Ground-state bootstrap of a double well coupled to three harmonic modes

On the whole of ℝ⁴, with ħ = 1, H = ½(p_x² + p_y² + p_z² + p_w²) + V and
  V = 0.25(x² − 1)² + 0.5(y − x²/2)² + 2(z − x²/4)² + 0.25(w − x²)².
Bound the ground energy E₀ on both sides.

Bounds, including derived ones, are rounded outwards (lower ones down, upper ones up). Widths, growth factors and percentages come from the printed numbers, and keep two significant digits.

Expanded, V = 0.75x⁴ − 0.5x²y − x²z − 0.5x²w − 0.5x² + 0.5y² + 2z² + 0.25w² + 0.25. The ground state is invariant under x → −x. The partial derivatives of V are
  V_x = 3x³ − xy − 2xz − xw − x
  V_y = −0.5x² + y
  V_z = −x² + 4z
  V_w = −0.5x² + 0.5w
Stationarity, ⟨[H, O]⟩ = 0, gives
  O = xp_x: ⟨p_x²⟩ = 3⟨x⁴⟩ − ⟨x²y⟩ − 2⟨x²z⟩ − ⟨x²w⟩ − ⟨x²⟩
  O = yp_y: ⟨p_y²⟩ = −0.5⟨x²y⟩ + ⟨y²⟩
  O = zp_z: ⟨p_z²⟩ = −⟨x²z⟩ + 4⟨z²⟩
  O = wp_w: ⟨p_w²⟩ = −0.5⟨x²w⟩ + 0.5⟨w²⟩
  O = p_y: −0.5⟨x²⟩ + ⟨y⟩ = 0
  O = p_z: −⟨x²⟩ + 4⟨z⟩ = 0
So E₀ = ⟨ε⟩, with ε = 2.25x⁴ − 1.25x²y − 2.5x²z − 1.25x²w − x² + y² + 4z² + 0.5w² + 0.25.

Every state has ⟨O†O⟩ ≥ 0, and the ground state also has ⟨O†[H, O]⟩ ≥ 0, as O cannot lower its energy. For O = ∂_x + W, with a polynomial W, these are ⟨P⟩ ≥ 0 and ⟨N⟩ ≥ 0, where
  P = xV_x + W² − W_x, N = ½V_xx − 2WV_x + 0.5|∇W|², and likewise in the other variables.

From below:
  O = ∂_x + 0.4x: P₁ = 3x⁴ − x²y − 2x²z − x²w − 0.84x² − 0.4
  O = ∂_y + y − 0.5x²: P₂ = 0.25x⁴ − 1.5x²y + 2y² − 1
  O = ∂_z + 2z − 0.5x²: P₃ = 0.25x⁴ − 3x²z + 8z² − 2
  O = ∂_w + 0.7w − 0.7x²: P₄ = 0.49x⁴ − 1.48x²w + 0.99w² − 0.7
  ε − 0.5P₁ − 0.5P₂ − 0.5P₃ − 0.5P₄ = 0.255x⁴ − 0.01x²w − 0.58x² + 0.005w² + 2.3
This equals 1.95 + vᵀGv, where the positive pivots of G's Gaussian elimination show that it is a sum of squares:
  v = (w, x², 1), G = [0.005, −0.005, 0; −0.005, 0.255, −0.29; 0, −0.29, 0.35], pivots ≈ 0.0050, 0.25, 0.014
Hence E₀ ≥ 1.95.

From above:
  O = ∂_x + 3.6x: N₅ = −21.6x⁴ + 7.2x²y + 14.4x²z + 7.2x²w + 11.7x² − 0.5y − z − 0.5w + 5.98
  O = ∂_y + y: N₆ = x²y − 2y² + 1
  O = ∂_z + 2z: N₇ = 4x²z − 16z² + 4
  O = ∂_w + 0.7w: N₈ = 0.7x²w − 0.7w² + 0.495
  −ε − 0.11N₅ − 0.511N₆ − 0.254N₇ − 0.738N₈ + 0.009V_y + 0.008V_z − 0.008V_w = 0.126x⁴ − 0.053x²y − 0.1x²z − 0.0586x²w − 0.2955x² + 0.022y² + 0.064z² + 0.0166w² + 0.064y + 0.142z + 0.051w − 2.80011
This equals −3 + vᵀGv:
  v = (w, z, y, x², 1), G = [0.0166, 0, 0, −0.0293, 0.0255; 0, 0.064, 0, −0.05, 0.071; 0, 0, 0.022, −0.0265, 0.032; −0.0293, −0.05, −0.0265, 0.126, −0.14775; 0.0255, 0.071, 0.032, −0.14775, 0.19989], pivots ≈ 0.017, 0.064, 0.022, 0.0033, 0.012
Hence E₀ ≤ 3.

Give weight 1 to x and weight 2 to y, z, w and each momentum. Both conditions, for all O up to a total weight, and stationarity, for products of two such O, form a semidefinite program in the moments. Its least and greatest ⟨H⟩ bound E₀, and its duals are checked exactly. The width between the bounds is relative to the zero-point energy, E₀ − min V ≈ 2.41.

constraints | free moments | lower | upper | width | seconds
⟨V⟩ with position moments only | 14 | 0 | none | — | 0.02
weight 2, without ⟨O†[H, O]⟩ ≥ 0 | 8 | 1.96 | none | — | 0.02
weight 2 (10 operators) | 8 | 1.96 | 2.95 | 0.41 | 0.05
weight 3 (18 operators) | 24 | 2.4058 | 2.512 | 0.044 | 0.1
weight 4 (54 operators) | 62 | 2.413353 | 2.413460 | 4.4×10⁻⁵ | 2
weight 5 (90 operators) | 172 | 2.41338530 | 2.41338597 | 2.8×10⁻⁷ | 16

Trial states give E₀ ≤ 2.458 (Hartree product) and E₀ ≤ 2.4133895 (20 oscillator states a variable). The bootstrap's upper bound passes the first at weight 4.

With constraints left out at weight 4, each bound's distance from the opposite end of the best interval, [2.41338530, 2.41338597], grows by the factor in brackets:

restriction | lower | upper
no product of two momenta | 2.41252 (×26) | 2.4149 (×20)
no O above weight 2 mixes variables | 2.388 (×770) | 2.52 (×1400)
no O of weight 4 acts on x | 2.4072 (×190) | 2.496 (×1100)
no O of weight 4 acts on y | 2.41325 (×4.1) | 2.4150 (×22)
no O of weight 4 acts on z | 2.41327 (×3.5) | 2.4151 (×23)

The same constraints bound other means. The further columns are uncertified.

mean of | certified at weight 4 | a loose optimum at weight 2, without ⟨O†[H, O]⟩ ≥ 0 | Hartree product state
y | [0.24760, 0.24768] | 0.59 | 0.22
z | [0.12380, 0.12384] | 0.29 | 0.11
w | [0.49521, 0.49536] | 1.18 | 0.44
x² | [0.49521, 0.49536] | 1.18 | 0.44
y² | [0.57914, 0.57918] | 0.85 | 0.55
z² | [0.27283, 0.27284] | 0.34 | 0.26
w² | [1.00561, 1.00573] | 2.10 | 0.90
x²y² | [0.32452, 0.32463] | not fixed | 0.24
zw | [0.07954, 0.07957] | 0.35 | 0.049

The covariance of x² and y² is in [0.03761, 0.03784], so they are correlated. O = x + 0.24xy + 0.19xz + 0.36xw − 0.13x³ has zero mean, ⟨O[H, O]⟩ ≤ 0.7069 and ⟨O²⟩ ≥ 0.7893, so E₁ − E₀ ≤ 0.896 (diagonalization gives 0.646). A Gaussian with variances 0.38, 0.5, 0.25 and 0.71, centred at (0, 0.19, 0.1, 0.38), gives E₀ ≤ 2.4953, above the best upper bound by 3.4% of the zero-point energy.